Three lower bounds compared for a Coulomb-plus-quadratic potential in three dimensions

(a) A particle in three dimensions has H = −∇² + V with V = r² − 6/r (ħ²/2m = 1). E₀ is its lowest energy with angular momentum ℓ = 2. Bound E₀ by a solvable potential, by a factorization and by Temple's inequality.
(b) As in (a), with ℓ = 3.

Bounds are rounded outwards (lower ones down, upper ones up), and energy variances are rounded up. Gaps, percentages and ratios of misses come from the rounded numbers as printed.

(a) Writing ψ = r²Yf(r), with Y a spherical harmonic, makes f a radial function in 7 dimensions, with ∇²f = f″ + 6f′/r and weight r⁶.

The isotonic potential V₀ = r² − 4/r² has levels eₙ = 4n + 5. Since
  r²(V − V₀ + 9/4) = 9r²/4 − 6r + 4 = (9/4)(r − 4/3)² ≥ 0
min–max gives E₀ ≥ 5 − 9/4 = 11/4.

For real W(r), integrating ‖f′ + Wf‖² by parts gives H = A†A + U, with A = d/dr + W and U = V + div W − W², where div W = W′ + 6W/r (it is enough to treat f that vanish near r = 0). As A†A ≥ 0, E₀ ≥ inf U, and a number lies under U if the difference can be written with no negative term. With W = br + a, U = (1 − b²)r² − 2abr + 7b − a² + (6a − 6)/r, and inf U is largest near a = 1.00 and b = 0.736. For W = 3r/4 + 1,
  div W = 21/4 + 6/r and W² = 9r²/16 + 3r/2 + 1
  U = 7r²/16 − 3r/2 + 17/4
  U − 83/28 = 7r²/16 − 3r/2 + 9/7 = (7/16)(r − 12/7)² ≥ 0
so E₀ ≥ 83/28 > 2.964.

Let E₁ be the next level in this sector. With the same comparison to V₀ = r² − 4/r², min–max gives E₁ ≥ 9 − 9/4 = 27/4. If E₁ ≥ ρ, then (H − E₀)(H − ρ) ≥ 0, so a state of mean energy η < ρ and variance σ² gives Temple's bounds η − σ²/(ρ − η) ≤ E₀ ≤ η.

For f = (1 + 12r)φ with φ = e^(−3r), (H − 3)f = (12r³ + r² − 144r + 204 − 60/r)φ. Averaging over the normalized φ², ⟨rⁿ⁺¹⟩/⟨rⁿ⟩ = (n + 7)/6, so ⟨1/r²⟩ = 6/5, ⟨1/r⟩ = 1, ⟨r⟩ = 7/6, ⟨r²⟩ = 14/9, ⟨r³⟩ = 7/3, ⟨r⁴⟩ = 35/9, ⟨r⁵⟩ = 385/54 and ⟨r⁶⟩ = 385/27. Then
  ‖f‖² = ⟨144r² + 24r + 1⟩ = 224 + 28 + 1 = 253
  (f, (H − 3)f) = ⟨144r⁴ + 24r³ − 1727r² + 2304r − 516 − 60/r⟩ = 560 + 56 − 24178/9 + 2688 − 516 − 60 = 374/9
  ‖(H − 3)f‖² = ⟨144r⁶ + 24r⁵ − 3455r⁴ + 4608r³ + 19704r² − 58872r + 58896 − 24480/r + 3600/r²⟩ = 6160/3 + 1540/9 − 120925/9 + 10752 + 91952/3 − 68684 + 58896 − 24480 + 4320 = 243
so η = 3 + (374/9)/253 = 655/207 and σ² = 243/253 − (34/207)² < 0.934. Thus E₀ ≥ 655/207 − 0.934/(27/4 − 655/207) > 2.903.

So 2.964 ≤ E₀ ≤ 3.165, a gap of 4.2% of the kinetic energy (4.75). Numerically (uncertified) E₀ ≈ 3.0724. On the same scale the lower bounds 2.750, 2.964 and 2.903 miss it by 6.8%, 2.3% and 3.6%, and the upper by 1.9%. Here the factorization comes 0.1694/0.1084 ≈ 1.6 times closer than Temple's inequality.

(b) Writing ψ = r³Yf(r), with Y a spherical harmonic, makes f a radial function in 9 dimensions, with ∇²f = f″ + 8f′/r and weight r⁸.

The isotonic potential V₀ = r² − 75/(16r²) has levels eₙ = 4n + 15/2. Since
  r²(V − V₀ + 48/25) = 48r²/25 − 6r + 75/16 = (48/25)(r − 25/16)² ≥ 0
min–max gives E₀ ≥ 15/2 − 48/25 = 279/50.

For real W(r), integrating ‖f′ + Wf‖² by parts gives H = A†A + U, with A = d/dr + W and U = V + div W − W², where div W = W′ + 8W/r (it is enough to treat f that vanish near r = 0). With W = br + a, U = (1 − b²)r² − 2abr + 9b − a² + (8a − 6)/r, and inf U is largest near a = 0.750 and b = 0.824. For W = 5r/6 + 3/4,
  div W = 15/2 + 6/r and W² = 25r²/36 + 5r/4 + 9/16
  U = 11r²/36 − 5r/4 + 111/16
  U − 249/44 = 11r²/36 − 5r/4 + 225/176 = (11/36)(r − 45/22)² ≥ 0
so E₀ ≥ 249/44 > 5.659.

The isotonic potential V₀ = r² − 6/r² has levels eₙ = 4n + 7. Since
  r²(V − V₀ + 3/2) = 3r²/2 − 6r + 6 = (3/2)(r − 2)² ≥ 0
min–max gives E₁ ≥ 11 − 3/2 = 19/2.

For f = (1 − r/4)φ with φ = r² e^(−3r), (H − 6)f = (−r³/4 + r² + 15r/4 − 24 + 75/(2r) − 18/r²)φ. Averaging over the normalized φ², ⟨rⁿ⁺¹⟩/⟨rⁿ⟩ = (n + 13)/6, so ⟨1/r⁴⟩ = 6/55, ⟨1/r³⟩ = 9/55, ⟨1/r²⟩ = 3/11, ⟨1/r⟩ = 1/2, ⟨r⟩ = 13/6, ⟨r²⟩ = 91/18, ⟨r³⟩ = 455/36, ⟨r⁴⟩ = 910/27, ⟨r⁵⟩ = 7735/81 and ⟨r⁶⟩ = 7735/27. Then
  ‖f‖² = ⟨r²/16 − r/2 + 1⟩ = 91/288 − 13/12 + 1 = 67/288
  (f, (H − 6)f) = ⟨r⁴/16 − r³/2 + r²/16 + 39r/4 − 267/8 + 42/r − 18/r²⟩ = 455/216 − 455/72 + 91/288 + 169/8 − 267/8 + 21 − 54/11 = −533/9504
  ‖(H − 6)f‖² = ⟨r⁶/16 − r⁵/2 − 7r⁴/8 + 39r³/2 − 843r²/16 − 96r + 3285/4 − 1935/r + 9081/(4r²) − 1350/r³ + 324/r⁴⟩ = 7735/432 − 7735/162 − 3185/108 + 5915/24 − 25571/96 − 208 + 3285/4 − 1935/2 + 27243/44 − 2430/11 + 1944/55 = 15203/142560
so η = 6 + (−533/9504)/(67/288) = 12733/2211 and σ² = (15203/142560)/(67/288) − (533/2211)² < 0.401. Thus E₀ ≥ 12733/2211 − 0.401/(19/2 − 12733/2211) > 5.651.

So 5.659 ≤ E₀ ≤ 5.759, a gap of 1.8% of the kinetic energy (5.45). Numerically (uncertified) E₀ ≈ 5.7391. On the same scale the lower bounds 5.580, 5.659 and 5.651 miss it by 2.9%, 1.5% and 1.6%, and the upper by 0.37%.